Two bosons and an impurity in a one-dimensional trap

Two identical bosons A of mass 3 and an atom B of mass 4 move on a continuous line, each in a harmonic trap with ħ = ω = 1. Pairs repel by gδ(x − x′), with g(AA) = 0 and g(AB) = 3. E is the third level of odd parity of the internal motion, without the centre of mass's ½.

Bounds are rounded outwards (lower ones down, upper ones up). Gaps come from the printed numbers.

In mass-scaled coordinates this is a plane oscillator, where a pair of reduced mass μ makes a δ line of strength γ = g√μ: 3√(12/7) = 3.9279 for AB. Each ordering fills a wedge of angle φ, with cos²φ = (3/2) × (12/7)/3² = 2/7 (57.688°) for AAB and cos²φ = (12/7) × (12/7)/4² = 9/49 (64.623°) for ABA. Free levels are 2, 4, 4, 6, 6, 6, 8, 8, …, and hard cores on all three pairs give 1 + 360°/64.623° in ABA, so 4 ≤ E ≤ 6.571.

In the free states with (3, 0) and (1, 2) quanta along and across AA, √π V = 2 × 3.9279 × [[83/343, −0.1010], [−0.1010, 214/343]] ≈ [[1.901, −0.793], [−0.793, 4.901]], with eigenvalues 1.704 and 5.098, so first order estimates 4 + 5.098/√π = 6.876, beyond even the hard-core value.

Weinstein weakens each line by letting it act on only n Hermite modes. With G their free resolvent, each negative eigenvalue of 1/γ + G(ε) is a level lifted above ε. Take ε = 4.75 and the mode x exp(−x²/2), which leaves 3.25 for the motion across. On one line G = Γ(−1.375)/2Γ(−0.875) = −0.1616. Between lines whose directions differ by θ, √π G = Σⱼ C(2j, j) 4⁻ʲ cos²ʲ⁻¹θ (cos²θ − 2j sin²θ)/(2j + 2 − ε):
AB and the other AB, θ = 180° − 64.623°: −√(9/49) × [−1/2.75 + (71/98)/0.75 − (4077/19208)/1.25 − 0.0497/3.25 − 0.0108/5.25 + …], so the whole series gives G = −0.1003.
On the normalized sum of the AB modes, 1/γ + G = 0.2546 − 0.1616 − 0.1003 ≈ −0.0073. Of three free levels under 4.75, two can stay, so E ≥ 4.75. At 4.8, 0.043 lifts zero of three, too few.

Rayleigh–Ritz with polynomials in each wedge's polar coordinates gives upper bounds. Gaps are relative to the shift from 4, about 1.28.
n | trial functions | lower | upper | gap | time
1 | hard cores | 4.75 | 6.58 | 143% | 50 ms
2 | 12 | 5.27 | 5.85 | 45% | 50 ms
4 | 40 | 5.28383 | 5.28420 | 0.029% | 60 ms
8 | 84 | 5.28386607 | 5.28386653 | 3.6×10⁻⁵% | 70 ms
So 5.28386607 ≤ E ≤ 5.28386653.

The same methods enclose the other low levels of this symmetry.
level | free | bounds (lower at n = 8) | all cores hard
lowest | 2 | [2.400552, 2.400614] | 1 + 180°/57.688° ≈ 4.120 in AAB
second | 4 | [4.36822, 4.36841] | 3 + 180°/57.688° ≈ 6.120 in AAB
fourth | 6 | [6.211101, 6.211102] | 1 + 360°/57.688° ≈ 7.240 in AAB
fifth | 6 | [6.34482, 6.34518] | 5 + 180°/57.688° ≈ 8.120 in AAB
sixth | 6 | [7.236722, 7.236725] | 3 + 360°/64.623° ≈ 8.571 in ABA

Scaling all couplings:
g(AB) | lower at n = 16 | upper
0.3 | 4.2652350 | 4.2652351
1.5 | 4.9393073 | 4.9393074
6 | 5.4971198 | 5.4971199
30 | 5.6489693 | 5.6489694